Delsarte–Yudin and Cohn–Woo three-point bounds for 22 particles on the sphere S² with the Riesz repulsion 1/r⁶

N = 22 classical particles lie on the unit sphere in ℝ³, and r is the chord between two. The energy E sums 1/r⁶ over all 231 pairs, and E₀ is its minimum.

Bounds are rounded outwards (lower ones down, upper ones up). The percentages that pairs and triples leave or close come from the printed bounds.

With t = x·y = 1 − r²/2, a pair has f(t) = 1/(2 − 2t)³. The zonal polynomials of S² are P₁ = t, P₂ = (3t² − 1)/2, P₃ = (5t³ − 3t)/2, P₄ = (35t⁴ − 30t² + 3)/8, P₅ = (63t⁵ − 70t³ + 15t)/8, P₆ = (231t⁶ − 315t⁴ + 105t² − 5)/16, … By the addition theorem, each structure factor S_k = 1 + (1/11) Σ_pairs P_k(t) is a sum of squares. For h = Σ c_k P_k,
E = 242 c₀ − 11 h(1) + Σ_pairs (f − h) + 11 Σ_(k≥1) c_k S_k,
so E₀ ≥ 242 c₀ − 11 h(1) if h ≤ f and c₁, c₂, … ≥ 0.

Where should h touch f? The uniform moments are ⟨t^j⟩ = 0, 1/3, 0, 1/5, 0, 1/7, 0, 1/9, … If S₁ to S_m vanished, a particle's 21 partners would have Σ t^j = 22⟨t^j⟩ − 1 = −1, 19/3, −1, 17/5, −1, 15/7, −1, 13/9, … up to j = m. Rule m, the Gauss or Radau quadrature for these sums, puts w partners at each root t of a polynomial. As f's derivatives are nonnegative, its Hermite interpolant there is an h ≤ f. Each has c_k ≥ 0, and proves E₀ ≥ 11 Σ w f. The last column is the rule's own 1 + Σ w P_(m+1)(t), which no real configuration can make negative. All entries are calculated from the unrounded t and w.
m | polynomial | t (w) | f(t) | lower bound | S_(m+1)
1 | 21t + 1 | −1/21 (21) | 0.1087 | 25 | −9.4
2 | (t + 1)(15t − 4) | −1 (5.21), 4/15 (15.79) | 0.01563, 0.3170 | 55 | −9.8
3 | 27t² + 3t − 8 | −0.603 (10.35), 0.492 (10.65) | 0.03036, 0.9513 | 114 | −6.2
4 | (t + 1)(20t² − 5t − 4) | −1 (2.27), −0.339 (10.52), 0.589 (8.21) | 0.01563, 0.05203, 1.805 | 169 | −5.8
5 | 65t³ + 15t² − 33t − 3 | −0.796 (5.54), −0.089 (9.02), 0.654 (6.44) | 0.02158, 0.09687, 3.012 | 224.2 | −3.4
6 | (t + 1)(175t³ − 15t² − 75t + 3) | −1 (1.18), −0.634 (6.29), 0.040 (7.86), 0.679 (5.67) | 0.01563, 0.02868, 0.1412, 3.793 | 250.9 | −1.5
7 | 105t⁴ + 70t³ − 60t² − 30t + 3 | −0.912 (2.52), −0.527 (5.82), 0.087 (7.2), 0.686 (5.46) | 0.01788, 0.03511, 0.1641, 4.026 | 257.4 | 3.2
At m = 8, the rule has a root outside (−1, 1). Rule 7 has S₉ = 6.1, S₁₀ = −2.2, S₁₁ = −0.70, S₁₂ = 1.2, S₁₃ = 0.021. Imposing S_k ≥ 0 up to k = 24 gives 260.1.

For an explicit h of degree 5, round the nodes to −0.8, −0.8, −0.1, −0.1, 0.65, 0.65 (doubled where h is tangent). Calculated unrounded and shown to 3 decimals, f's divided differences are
order 0: 0.021, 0.021, 0.094, 0.094, 2.915, 2.915
order 1: 0.036, 0.104, 0.256, 3.762, 24.99
order 2: 0.097, 0.218, 4.675, 28.303
order 3: 0.173, 3.074, 31.505
order 4: 2, 19.608
order 5: 12.143
h = 0.021 + 0.036(t + 0.8) + 0.097(t + 0.8)² + 0.173(t + 0.8)²(t + 0.1) + 2(t + 0.8)²(t + 0.1)² + 12.143(t + 0.8)²(t + 0.1)²(t − 0.65)
= 0.085 − 0.442t − 3.576t² + 1.345t³ + 15.965t⁴ + 12.143t⁵
= 2.086 + 5.57 P₁ + 6.739 P₂ + 5.935 P₃ + 3.649 P₄ + 1.542 P₅.
Here f − h = (t + 0.8)²(t + 0.1)²(t − 0.65)² f⁽⁶⁾(ξ)/720 ≥ 0, h(1) = 25.521 and E₀ ≥ 224.

Could real particles follow rule 7? Call its shells A, B, C, D. The polynomials ℓ_a = Σ ℓ_ak P_k that are 1 on shell a and 0 on the others are 0.0821 − 0.4107 P₁ + 0.2662 P₂ − 0.6509 P₃, 0.3516 − 0.1571 P₁ + 0.3249 P₂ + 1.3958 P₃, 0.2137 − 0.2557 P₁ − 1.3679 P₂ − 1.0895 P₃, 0.3525 + 0.8236 P₁ + 0.7768 P₂ + 0.3446 P₃. Sums of their products would be uniform averages, so a pair in shell c, at t, would carry 22 Σ ℓ_ak ℓ_bk P_k(t)/n_k − ℓ_a(1)δ_bc − ℓ_b(1)δ_ac triangles with the other sides a and b, where n_k = 1, 3, 5, 7 counts harmonics. The table uses the unrounded t and ℓ, and takes each triangle on one of its sides.
ab on c | Gram determinant | count
AA on A | −3.013 | −0.024
AB on A | −1.818 | 0.083
AC on A | −0.527 | −0.194
AD on A | 0.007 | 1.655
BB on A | −0.894 | −0.335
BC on A | −0.034 | 2.449
BD on A | 0.079 | 3.624
CC on A | 0.139 | 4.752
CD on A | −0.418 | 0.194
DD on A | −1.63 | −0.015
BB on B | −0.126 | 1.356
BC on B | 0.485 | 2.131
BD on B | 0.355 | 1.479
CC on B | 0.699 | 1.649
CD on B | 0.182 | 2.36
DD on B | −0.714 | 0.049
CC on C | 0.979 | 1.542
CD on C | 0.525 | 1.663
DD on C | 0.134 | 1.819
DD on D | 0.234 | 2.011
The count is negative for AA on A, AC on A, BB on A and DD on A. The count is positive, although a negative determinant forbids the triangle, for AB on A, BC on A, CD on A, BB on B and DD on B.

For three distinct particles x, y, z let u = x·y, v = x·z, p = y·z − uv and q = (1 − u²)(1 − v²). The zonal polynomials of the azimuths about x become Q₀ = 1, Q₁ = p, Q₂ = 2p² − q, Q₃ = 4p³ − 3pq, Q₄ = 8p⁴ − 8p²q + q², Q₅ = 16p⁵ − 20p³q + 5pq², … Averaged over triples, M_k[i, j] = 20⟨u^i v^j Q_k⟩ + ⟨u^(i+j) (1 − u²)^k⟩ is positive semidefinite, by the same addition theorem, and the Gram determinant requires q ≥ p². A semidefinite program adds this up to total degree D, and interval arithmetic verifies its bound.
D | moments | nearest shells t (w) with w > 0.06, uncertified | lower bound | seconds
14 | 146 | …, −0.51 (3.6), −0.04 (4.1), 0.18 (3.8), 0.64 (0.3), 0.69 (5.1) | 260.69 | 6.6
16 | 203 | …, −0.09 (2.5), 0.1 (4.2), 0.27 (1.2), 0.67 (2.4), 0.71 (2.9) | 263.82 | 8.1

The best of 1000 numerical descents has, numerically, the point group Td, 3 kinds of site (12 + 6 + 4) and the Delaunay coordinations 5 (×12), 6 (×10), with t from −1 to 0.721. Its verified energy gives 263.82 ≤ E₀ ≤ 270.38. Pairs alone leave 3.8% of the upper bound. Triples close 5.7% of that at D = 14 and 36.2% at D = 16, leaving 2.4%.

At D = 16 the gain over pairs (uncertified) falls to 90% without M₀, 15% without M₁, 46% without M₂, 45% without M₃, 80% without M₄ and 75% without M₅. It stays above 95% without q ≥ p². These tests don't cover the other constraints. S₁ to S₁₀ are 0, 0.0023, 0, 0.0014, 0.00023, 0.0086, 0.093, 4.0, 3.2, 0 in the relaxed optimum (where 0 means under 10⁻⁴) and 0, 0, 0.0075, 0.0026, 0, 0.00083, 0.41, 3.7, 2.9, 0.099 in the trial. On the trial, the certificate's slack comes from penalized triangles (81%) and smaller terms (19%). No pair's slack can exceed the gap, so interval bounds on it show that a ground state has every r ≥ 0.53.